Moment hierarchy for the spin-1/2 Heisenberg model on a four-coordinated tetragonal net, J = (1, 1)

Spins 1/2 sit on an infinite four-coordinated tetragonal net. Its 3D cell has four sites (A1 to A4), and A3(−1,0,0) is A3 shifted by (−1,0,0) cells. Each cell's eight bonds form two symmetry classes:
class 1, J₁ = 1: A1–A3, A1–A3(−1,0,0), A2–A4, A2–A4(0,1,0) (making chains)
class 2, J₂ = 1: A1–A2, A1–A2(−1,−1,0), A3–A4(1,0,1), A3–A4(0,1,1) (making chains)
H = Σ J Sᵢ·Sⱼ counts each bond once, with ħ = 1. Bound the ground-state energy per site, e.

Bounds and proved ranges are rounded outwards (lower ends down, upper ends up), and a tiny safety margin can shift even round values. Gaps and percentages come from the printed numbers.

Let c₁, c₂ be the means of ⟨S·S⟩ over each class. Then e = c₁ + c₂. Squares give a first bound. Their four-spin terms cancel by S×S = iS, and an unbonded pair is given its extreme S·S.
Let S be A1's spin, and L₁ the sum over A3, A3(−1,0,0) and L₂ the sum over A2, A2(−1,−1,0). For U = −3S − 0.5 L₁ − 0.5 L₂ + iS×(L₁ + L₂) and V = 1.5 + S·(L₁ + L₂),
  0 ≤ U†·U + V² = 9 + 10S·L₁ + 10S·L₂ + L₁² + 2L₁·L₂ + L₂².
On average S·L₁ = 2c₁, S·L₂ = 2c₂, L₁² ≤ 2, L₁·L₂ ≤ 1 and L₂² ≤ 2, so 20c₁ + 20c₂ ≥ −15.
Multiplying by 0.05 gives e ≥ −0.7500.

Any state bounds e from above. These repeat a unit along the given cell vectors, perhaps with commuting or disjoint gates on top, so that interval arithmetic can evaluate them on the infinite lattice.
optimized unit | repeated by | e ≤
four unentangled spins | (1,0,0) (0,1,0) (0,0,1) | −0.5 + 10⁻⁶
four spins with 8 commuting gates exp(−iθSᶻSᶻ), one a bond, in local axes | (1,0,0) (0,1,0) (0,0,1) | −0.6394
one 16-site cluster | (2,0,0) (1,0,1) (0,2,0) | −0.5892
one 16-site cluster joined by four 4-site gates | (1,2,1) (1,−1,0) (0,1,−1) | −0.6334

The matrix ⟨P†Q⟩ over any list of operators is positive semidefinite in every state. A ground state averaged over symmetries keeps its energy, so entries can be equated under translations and 8 point operations, and many vanish or coincide by spin symmetries and time reversal. Optimizing over the remaining entries, or moments, is a semidefinite program, whose dual certificate is verified in interval arithmetic. The list is centred on A1, with 1 included, and reach is the sum of an operator's sites' distances from the centre, in bonds. For example, with A1, A3, A2 as sites 0 to 2, the matrix's real part, summed over components, includes
P \ Q | S₀ | S₁ | S₂ | iS₀×S₁ | iS₀×S₂
S₀ | 3/4 | c₁ | c₂ | −c₁ | −c₂
S₁ | c₁ | 3/4 | ⟨S₁·S₂⟩ | c₁ | 0
S₂ | c₂ | ⟨S₁·S₂⟩ | 3/4 | 0 | c₂
iS₀×S₁ | −c₁ | c₁ | 0 | 3/8 − (1/2)c₁ | (1/2)⟨S₁·S₂⟩
iS₀×S₂ | −c₂ | 0 | c₂ | (1/2)⟨S₁·S₂⟩ | 3/8 − (1/2)c₂

rung | operators added (how many) | moments | e ≥ | relative gap to −0.6394 | uncertified c₁, c₂ | seconds
1 | Sᵢ to reach 1 (5) | 6 | −1.5001 | 135% | −0.75, −0.75 | <0.1
2 | Sᵢ to reach 4 (116) | 251 | −1.5001 | 135% | −0.75, −0.75 | 0.1
3 | Sᵢ·Sⱼ on bonds to reach 3 (16) | 293 | −1.0001 | 56% | −0.50, −0.50 | 0.2
4 | Sᵢ×Sⱼ on bonds to reach 3 (16) | 377 | −0.6998 | 9.4% | −0.35, −0.35 | 0.3
5 | rank-2 SᵢSⱼ on bonds to reach 3 (16) | 377 | −0.6998 | 9.4% | −0.35, −0.35 | 0.3
6 | products of spins two steps apart to reach 2 (54) | 652 | −0.6873 | 7.5% | −0.34, −0.34 | 0.5
7 | three-spin products to reach 2 (24) | 1386 | −0.6872 | 7.5% | −0.34, −0.34 | 1
8 | Sᵢ to reach 5 (221); Sᵢ×Sⱼ on bonds to reach 5 (52); three-spin products to reach 3 (72) | 4272 | −0.6786 | 6.1% | −0.34, −0.34 | 34
Rank 2 is the symmetric traceless part of the tensor product, and pairs two steps apart get all three products. Three-spin products live on connected triples, as Sᵢ(Sⱼ·Sₖ) and Sᵢ·(Sⱼ×Sₖ). The levels of a three-arm star require 2c₁ + c₂ ≥ −1.25, but rungs 1, 2 and 3 have −2.25, −2.25 and −1.50. Rung 4 has −1.05.

Starting from rung 7's −0.6872, each group of operators is either dropped or extended by one shell, and the extensions' gains were used to choose rung 8:
operators | e ≥ if dropped | next reach (how many) | moments | e ≥ if extended
Sᵢ | −0.7163 | 5 (221) | 2546 | −0.6844
Sᵢ·Sⱼ on bonds | −0.6872 | 5 (52) | 1775 | −0.6871
Sᵢ×Sⱼ on bonds | −0.7058 | 5 (52) | 2164 | −0.6831
rank-2 SᵢSⱼ on bonds | −0.6872 | 5 (52) | 2553 | −0.6872
products of spins two steps apart | −0.6964 | not run | – | –
three-spin products | −0.6873 | 3 (72) | 2027 | −0.6854
Dropping Sᵢ costs most, 0.0291 or 61% of that rung's gap. Of the extensions that were run, that of Sᵢ×Sⱼ on bonds gains most, 0.0041 or 8.6% of that rung's gap. Adding Sᵢ·Sⱼ on bonds gained 0.5 at first, but none of that is lost by dropping them now.

Rung 8 raises the −0.7500 worked out above to −0.6786, with a separate certificate that isn't printed. So −0.6786 ≤ e ≤ −0.6394, which is 0.1394 to 0.1786 below the unentangled state's −0.5. Quantum Monte Carlo on 1024 sites at temperature 1/40 gives an uncertified −0.6545 ± 0.0001, 61% of the way from the lower bound to the upper. Minimizing and maximizing a mean under rung 7 and e ≤ −0.6394 bounds it too.
symmetry-averaged mean | rung 8, uncertified | best trial state | proved range
c₁ | −0.340 | −0.320 | −0.435 to −0.205
c₂ | −0.339 | −0.320 | −0.435 to −0.205
S·S on A1–A4 (2 steps) | 0.190 | not run | 0.058 to 0.242
S·S on A1–A1(1,0,0) (2 steps) | 0.190 | not run | 0.018 to 0.246
S·S on A1–A2(−1,0,0) (3 steps) | −0.191 | not run | −0.334 to 0.041
S·S on A1–A3(0,1,0) (3 steps) | −0.178 | not run | −0.307 to 0.032
S·S on A1–A1(0,1,0) (4 steps) | 0.185 | not run | not run

At other values of J₂, rung 7 and a state with commuting gates, its repeating unit and angles chosen afresh for each row, give these bounds, beside the rung's uncertified means:
J₂ | e ≥ | e ≤ | relative gap | c₁ | c₂ | S·S on A1–A4
0.25 | −0.4891 | −0.4439 | 10% | −0.45 | −0.16 | 0.12
0.5 | −0.5381 | −0.4973 | 8.2% | −0.42 | −0.23 | 0.16
0.75 | −0.6059 | −0.5634 | 7.5% | −0.38 | −0.30 | 0.18
1.25 | −0.7766 | −0.7224 | 7.5% | −0.31 | −0.37 | 0.18
1.5 | −0.8721 | −0.8102 | 7.6% | −0.28 | −0.39 | 0.18
2 | −1.0762 | −0.9947 | 8.2% | −0.23 | −0.42 | 0.16